Relaxation rate of a birth–death process with self-repressed production

A count n = 0, 1, 2, … rises by one at rate b(n) = 10/(n + 4) (self-repressed production) and falls by one at rate d(n) = 0.25n + n²/(n² + 1) (decay + sigmoidal predation). Bound the generator's gap Δ, with no cut-off on n.

Bounds are rounded outwards (lower ones down, upper ones up), and the constant B in Hardy's inequality is rounded up. Percentages come from the printed bounds.

For any observable f, the differences f(n+1) − f(n) decay under a tridiagonal matrix whose row n is −d(n), a(n) = b(n) + d(n+1), −b(n+1). Constants drop out, so its lowest level is Δ. A positive trial vector with successive ratios v(n) gives Chen's Barta-type bound Δ ≥ inf κ(n), κ = a(n) − d(n)/v(n−1) − b(n+1)v(n).
With v = 1, κ = (n⁶ + 11n⁵ + 81n⁴ + 157n³ + 276n² + 334n + 200)/[4(n + 5)(n + 4)(n² + 1)(n² + 2n + 2)], and runs 1.25, 53/60, 0.588, 0.470, 0.409, 0.373, …. Its infimum is the limit n → ∞, so Δ ≥ 1/4.
With v = 7/6, κ = (3n⁷ + 66n⁶ + 346n⁵ + 1548n⁴ + 2693n³ + 4490n² + 5734n + 3080)/[84(n + 5)(n + 4)(n² + 1)(n² + 2n + 2)], and runs 11/12, 0.713, 15/28, 0.497, 0.501, 0.522, …. Its least value is at n = 3, so Δ ≥ 0.497.

From π(n+1)/π(n) = b(n)/d(n+1), the equilibrium π runs 0.045, 0.151, 0.232, 0.235, 0.173, 0.098, 0.044, 0.016, 0.0049, …, with median 3. Hardy's inequality gives Δ ≥ 1/(4B), where B is the largest product of a tail's probability and the resistance Σ1/(πb) between it and the median. From the unrounded π, the largest on each side are 0.196 × 5.89 for n ≤ 1 and 0.164 × 7.62 for n ≥ 5. So Δ ≥ 1/(4 × 1.25) ≥ 0.200.

To force κ ≥ x, take p(n) = b(n+1)v(n) from the pivots p(n) = a(n) − x − b(n)d(n)/p(n−1). Long values of b, d and a are shown to five digits, but used unrounded:
n | b | d | a | p at x = 0.54, rounded down | at 0.55, up
0 | 2.5 | 0 | 3.25 | 2.71 | 2.7
1 | 2 | 0.75 | 3.3 | 2.206 | 2.195
2 | 5/3 | 1.3 | 199/60 | 1.794 | 1.78
3 | 10/7 | 1.65 | 401/119 | 1.515 | 1.496
4 | 1.25 | 33/17 | 45/13 | 1.319 | 1.29
5 | 10/9 | 115/52 | 2387/666 | 1.181 | 1.13
6 | 1 | 183/74 | 3.73 | 1.096 | 0.9916
7 | 10/11 | 2.73 | 2784/715 | – | 0.8409
8 | 5/6 | 194/65 | 2003/492 | – | 0.5634
9 | 10/13 | 531/164 | 4.2593 | – | −0.7113
As p(6) ≥ (6/5)b(7), continue with v = 6/5. Then κ(7 + j) − 0.54 ≥ (25j⁷ + 1426j⁶ + 33178j⁵ + 410636j⁴ + 2917867j³ + 11819178j² + 24865170j + 20259000)/[600(j + 11)(j + 12)(j² + 14j + 50)(j² + 16j + 65)] ≥ 0, so Δ ≥ 0.54. The pivot −0.7113 shows that a finite block has a level at or below 0.55, so Δ ≤ 0.55.

The same two tests, with x optimized:
pivots kept | tail v | Δ ≥ | Δ ≤ | width over the best upper bound | seconds
2 | 7/6 | 0.497 | 2.06 | 286% | 0.4
4 | 5/4 | 0.518 | 0.999 | 88% | 0.4
6 | 7/6 | 0.5431 | 0.662 | 22% | 0.4
8 | 9/8 | 0.54637 | 0.567 | 3.8% | 0.4
10 | 11/10 | 0.546629 | 0.5486 | 0.36% | 0.4
12 | 11/10 | 0.546636 | 0.546734 | 0.018% | 0.4
14 | 11/10 | 0.546638 | 0.546642 | <0.001% | 0.4

So 0.546638 ≤ Δ ≤ 0.546642, a width of under 0.001% of the upper bound. Hardy reaches 37% of that bound, and v = 7/6 reaches 91%. The test function n has ⟨b⟩/Var n ≈ 1.53/2.64, about 1.06 times that bound (uncertified).